NH⁷⁺ at a bond length of 0.6, lowest π state: a short moment bootstrap, with its complete proof

An electron moves around two fixed nuclei on the z axis: A, of charge 7, at z = −0.3, and B, of charge 1, at z = 0.3. Its distances are a from A and b from B. E is the lowest level with angular momentum 1 about the z axis. In atomic units, without the constant Coulomb energy between A and B,
  H = −∇²/2 + V, with V = −7/a − 1/b.
A large variational calculation gives a computed E, which guides the searches but is not used in the proofs. The task is to bound E from both sides without a basis set, by a proof that can be checked by hand.

Use the prolate spheroidal coordinates λ = 5(a + b)/3 and μ = 5(a − b)/3, and let p = λ² − μ², so that λ ≥ 1, −1 ≤ μ ≤ 1 and V = 20μ/p − 80λ/(3p). The lowest state is unique and has no nodes beyond those that its symmetry forces, so it is χ times a function of λ and μ, where χ = x + iy. As ∇²χ = 0, ∇²(χf) = χΔf, where Δf = ∇²f + 2∇χ·∇f/χ. Then
  |∇λ|² = 100(λ² − 1)/(9p), |∇μ|² = 100(1 − μ²)/(9p), ∇λ·∇μ = 0, Δλ = 400λ/(9p), Δμ = −400μ/(9p).

Let ψ be the lowest state, ⟨X⟩ the mean of X with weight |ψ|², and g = ∇ ln(ψ/χ). For any function f, ⟨f(H − E)⟩ = 0, which after integrating by parts reads
  ⟨f|g|²/2 + f(V − E) − Δf/4⟩ = 0.
For any vector field Y, integrating by parts gives
  ⟨Y·g + div Y/2⟩ = 0,
where div includes the weight |χ|², so that div(h∇v) = ∇h·∇v + hΔv. Here Y and ∇f must stay bounded near the charges, have no jumps, and grow at most like a power, so that no boundary term is left. The bootstrap keeps a few of these identities, forgets that they come from a wave function, and allows any probability distribution of the configuration and of g that satisfies them. The bound is the lowest energy of any allowed distribution. An identity that this distribution already satisfies can't improve it alone. One that it violates may not either, if other distributions tie with it. To prove a bound, add the identities with multipliers, so that f and Y become sums. Completing the square in g gives
  ⟨f(V − E) − Δf/4 + div Y/2 − |Y|²/(2f)⟩ ≤ 0, provided that f ≥ 0.
So if the function in these brackets is nowhere negative with E₀ in place of E, then (E − E₀)⟨f⟩ ≥ 0, and E ≥ E₀. “Proved” means that this was verified rigorously for all configurations by Bernstein subdivision. Proved bounds are rounded outwards, the window comes from the printed bounds, and its percentage is rounded up. Limits are for ε → 0⁺, and a vanishing probability can still add to a mean that is large there. The distributions are rounded, so they meet even the kept identities only to within about 3% of their terms.

Each round scans a list of 9 simple identities for single additions, taking each f with its matching Y. It also looks for groups, by adding all the identities up to some degree and, if they gain, dropping the least useful in turn. It sets aside additions that gain too little, are numerically doubtful, or would bring more than 6 new identities or 11 in all. Of the rest it keeps the one with the largest estimate of ln(old gap/new gap)/(n + 1), even if another has a better bound. Here n is the number of identities added, and the gap is to the computed E. Any other additions shown are picked afterwards, and only if their bounds are worse and don't nearly tie. The tests on the distributions also come afterwards, and play no part in the choice.

Start with (1) and (2):
  (1) f = 1: ⟨|g|²⟩/2 + 20⟨μ/p⟩ − 80⟨λ/p⟩/3 − E = 0.
  (2) Y = ∇λ: ⟨∇λ·g⟩ + 200⟨λ/p⟩/9 = 0.
With f = 1 and Y = 2.1∇λ, E ≥ −24.5 is proved.
The allowed distribution with the lowest energy is about this one (computed), which no wave function has:
  probability 1 at λ = 1/ε + 1, μ = 0 (far away, in the midplane), with g = −2.1∇λ
  probability 2.1ε at λ = 1, μ = ε − 1 (at A), with g = −2.1∇λ

Round 1. Some of the candidate identities, tested on this distribution with E = −24.5:
  (3) Y = ∇μ: ⟨∇μ·g⟩ − 200⟨μ/p⟩/9 = 0.
    Here the left side is 0 + 23.3 ≈ 23.3.
  (4) Y = μ∇λ: ⟨μ∇λ·g⟩ + 200⟨λμ/p⟩/9 = 0.
    Here the left side is 0 − 23.3 ≈ −23.3.
  (5) f = μ: ⟨μ|g|²⟩/2 + 100⟨μ/p⟩/9 − 80⟨λμ/p⟩/3 + 20⟨μ²/p⟩ − E⟨μ⟩ = 0.
    Here the left side is 0 − 11.7 + 28.0 + 21.0 + 0 ≈ 37.3.
  (6) f = λ: ⟨λ|g|²⟩/2 − 100⟨λ/p⟩/9 − 80⟨λ²/p⟩/3 + 20⟨λμ/p⟩ − E⟨λ⟩ = 0.
    Here the left side tends to +∞.
  (7) Y = λ∇λ: ⟨λ∇λ·g⟩ + 250⟨λ²/p⟩/9 − 50⟨1/p⟩/9 = 0.
    Here the left side tends to −∞.
Adding identities to those kept so far would give (computed):
  (3): E ≥ −8.0
  (4): no gain (meaning under about 1% of what is left to gain)
  (4) and (5): E ≥ −19.7
  (6) and (7): E ≥ −17.5
Keep (3). The optimum is near f = 1 and Y = 1.2∇λ + 0.9∇μ.
The search goes on, and adds identities in one more round. A short proof is then sought for each round in turn, from the last back, and this is the latest round that gives one. The best bound proved along the way, by Bernstein subdivision, is E ≥ −7.483, with f = 1 + 0.114μ and Y = (1.135 + 0.13μ)∇λ + 0.96∇μ.

For a short proof, settle for E₀ = −8.1. Try larger and larger scales for the multipliers, rounding them to whole numbers one at a time and optimizing the rest again. The shortest proof found has f = 10 and Y = 12∇λ + 9∇μ. Then
  Δf = 0
  div Y = 400(4λ − 3μ)/(3p)
  |Y|² = 1600(λ² − 1)/p + 900(1 − μ²)/p
  U = f(V − E₀) − Δf/4 + div Y/2 = 81
No term of f is negative, so it remains to show that 2fU ≥ |Y|². Multiply by D = λ² − μ², which is positive:
  2DU = 162λ² − 162μ²
  D|Y|² = −700 + 1600λ² − 900μ²
  N = D(2fU − |Y|²) = 700 + 20λ² − 720μ²
Take out factors that can't be negative in any configuration:
  N = 20(λ² − 1) + 720(1 − μ²)
In the final forms, every term is a product of squares and of factors that are nonnegative in the allowed ranges, so N ≥ 0 everywhere, and E ≥ −8.1.

For an upper bound, try ψ = χP exp(−S), with S = αλ and P a polynomial. With the parameters optimized (computed), a constant polynomial gives −6.569.
For one more term in it, 10 candidates are tried. The best, and a few of those that do clearly worse, would give:
  λμ²: −6.575
  μ⁴: −6.574
  μ: −7.281
  λ: −6.570
  μ³: −6.899
Keep μ.
The other nine are tried for the next term, and are listed in the same way:
  μ²: −7.378
  μ³: −7.282
  λ²: −7.281
Keep μ².

Take S = 8λ/7 and P = 2 − 2μ + μ². By the variational principle E ≤ ⟨WP² + |∇P|²/2⟩/⟨P²⟩, where ⟨X⟩ is now the mean of X with weight |χ|² exp(−2S). Here
  W = V + ΔS/2 − |∇S|²/2 = 20(160 − 28λ + 441μ − 160λ²)/(441p)
  P² = 4 − 8μ + 8μ² − 4μ³ + μ⁴
  |∇P|²/2 = 200(1 − 2μ + 2μ³ − μ⁴)/(9p)
The volume element times |χ|² is proportional to (1 − μ²)(λ² − 1)(λ² − μ²), with μ from −1 to 1 and λ from 1 to ∞. Every integrand is then a polynomial times exp(−kλ), and the integrals Aₙ of λⁿ exp(−kλ) obey Aₙ = A₀ + nAₙ₋₁/k.
With the exact means, ⟨P²⟩ ≈ 5.5939 and ⟨WP² + |∇P|²/2⟩ ≈ −41.265, which proves E ≤ −7.376.

Together, −8.1 ≤ E ≤ −7.376, a window of 0.724. The continuum for this symmetry starts at 0, so the state is bound, and the window is at most 9.9% of its binding energy.